Is there a gap in a qubit chain with the move 001 ↔ 010?

Each site of an infinite chain has the states |0⟩, |1⟩, and H = Σhᵢ, where hᵢ acts on 3 consecutive sites as P₁ + P₂, with orthogonal projectors on
P₁: 2|001⟩ − |010⟩
P₂: the span of |100⟩, |110⟩
Bound Δ, the infimum of the positive spectrum over all finite defects and domain walls between zero-energy states.

All bounds are rounded outwards (lower ones down, upper ones up). The percentage width comes from the printed bounds, as does the percentage after “at least”, which is rounded down.

The moves conserve the count N(1). Up to period 3, the repeating patterns on which no term acts are 0 and 1.

Upper bounds. H maps a finite defect in such patterns only to other shapes and positions of it, and any positive level among these is at least Δ (z is the Bloch phase per step, tried at ±1). A search of hundreds of defects for low levels gave these examples:
- …000 1 000… only hops, in steps of 1. On it 5H = 10 − 2z − 2z⁻¹. At z = 1 this is 6/5.
- …111 00 111… and …111 010 111… form a closed class, which stays in place. On it 5H = [[14,−2], [−2,6]]. Here the lowest level is (10 − 2√5)/5 ≤ 1.106.
- …111 0 111… cannot move. On it H = 1.
- …000 111… reaches more than 1000 shapes. Keeping 3, 10, 40, 200, 1000 of them, always adding the narrowest neighbour (widths up to 3, 5, 7, 10, 12), and minimizing ⟨H²⟩/⟨H⟩, which ignores zero modes, gives Δ ≤ 0.469, 0.45521, 0.454956, 0.454955, 0.454955.

On 4 sites, h₁+h₂ splits the strings on which it acts into connected classes:
0001 0010 0100: [[4,−2,0], [−2,5,−2], [0,−2,6]]/5, eigenvalues 2/5, 1, 8/5
0011 0101: [[4,−2], [−2,1]]/5, eigenvalues 0, 1
0110 (and 3 more with this spectrum): 1
1001 1010: [[9,−2], [−2,1]]/5, characteristic polynomial 5x² − 10x + 1, eigenvalues (5 − 2√5)/5, (5 + 2√5)/5
1100: 2

On 5 sites, h₁+h₂+h₃ has these classes:
00001 00010 00100 01000: [[4,−2,0,0], [−2,5,−2,0], [0,−2,10,−2], [0,0,−2,6]]/5, characteristic polynomial (x − 1)(25x³ − 100x² + 112x − 32), eigenvalues 0.439, 1, 1.28, 2.28
00011 00101 00110 01001 01010: [[4,−2,0,0,0], [−2,5,0,−2,0], [0,0,9,0,−2], [0,−2,0,10,−2], [0,0,−2,−2,2]]/5, characteristic polynomial 625x⁵ − 3750x⁴ + 8025x³ − 7300x² + 2624x − 288, eigenvalues 0.194, 0.461, 1.21, 1.88, …
00111 01011: [[4,−2], [−2,1]]/5, eigenvalues 0, 1
01100 (and 2 more with this spectrum): 2
01101 (and 6 more with this spectrum): 1
10001 10010 10100: [[9,−2,0], [−2,10,−2], [0,−2,6]]/5, eigenvalues 1, 8/5, 12/5
10011 10101: [[9,−2], [−2,1]]/5, characteristic polynomial 5x² − 10x + 1, eigenvalues (5 − 2√5)/5, (5 + 2√5)/5
11001 11010: [[14,−2], [−2,6]]/5, characteristic polynomial 5x² − 20x + 16, eigenvalues (10 − 2√5)/5, (10 + 2√5)/5

A short certificate, checked exactly, is M = 0.18{h₁,h₂} + 0.47{h₂,h₃} + 0.35{h₃,h₄} + 0.13{h₁,h₃} + 0.87{h₂,h₄} + {h₁,h₄} + ΣᵢΣ_P aᵢ(P) Pᵢ ≥ 0, where h = ΣP:
projector | a₁, a₂, a₃, a₄ | 1 − Σa
P₁ | 0.15, 0.31, 0.25, 0.11 | 0.18
P₂ | 0.09, 0.35, 0.37, 0.01 | 0.18
The anticommutators have total weight 1 at each distance up to 3, as in H², and farther terms commute and have products ≥ 0. So the translates of M add up to at most H² − 0.18H, and Δ ≥ 0.18.

Lower bounds. Let εₘ be the least nonzero level of m consecutive terms with open ends. Terms more than 2 apart commute, so their products are ≥ 0, and ‖h‖ ≤ 1. Squaring the block and adding its translates, as Knabe did, then gives Δ ≥ (mεₘ − 2²)/(m − 2), which no length below makes positive. More flexibly, a semidefinite program makes Σᵢⱼhᵢhⱼ/(m − |i − j|) − γΣhᵢ/m + Y⊗1 − 1⊗Y ≥ 0 on the block, where Y acts on the excited states of m − 1 terms, within each class of strings that they connect. Over all translates Y cancels and only distant products are missing, so H² ≥ γH and Δ ≥ γ.
m | largest matrix | εₘ ≥ | in the class of | unknowns in Y | γ | seconds
3 | 5 | 0.1055 | 10011 | 15 | fails (≈ −0.080) | 0.04
4 | 9 | 0.1055 | 100111 | 48 | 0.426 | 0.2
5 | 14 | 0.1055 | 1001111 | 139 | 0.454887 | 0.3
6 | 28 | 0.1055 | 10011111 | 419 | 0.454951 | 0.7
7 | 48 | 0.1055 | 100111111 | – | not run | 0.1
8 | 90 | 0.1055 | 1001111111 | – | not run | 0.2
9 | 165 | 0.1055 | 10011111111 | – | not run | 0.4

What mattered at m = 6. Each version of that inequality is limited by a worst block state (uncertified), whose products at distance 0, 1, … add up to about the best γ, in units of its energy. With Y = 0 it has 50, 50, ≈0, ≈0, ≈0, ≈0% of its energy on successive terms, whereas Y forces equal shares.
version | % of its energy in the leading parts of h | products by distance | γ
Y = 0 | P₁: 50, P₂: 50 | 1.000, −1.073, ≈0, ≈0, ≈0, ≈0 | none
no products beyond distance 2 | P₂: 52, P₁: 48 | 1.000, −0.542, −0.474 | none
full | P₁: 96, P₂: 4 | 1.000, −0.548, −0.014, 0.016, 0.001, ≈0 | 0.454951

So 0.454951 ≤ Δ ≤ 0.454955, a width of under 0.001% of the upper bound. The level ε₉ ≤ 0.1056, with 50, 50, ≈0, ≈0, ≈0, ≈0, ≈0, ≈0, ≈0% of its energy on successive terms, lies at least 76% below Δ: the ends put it inside the bulk gap.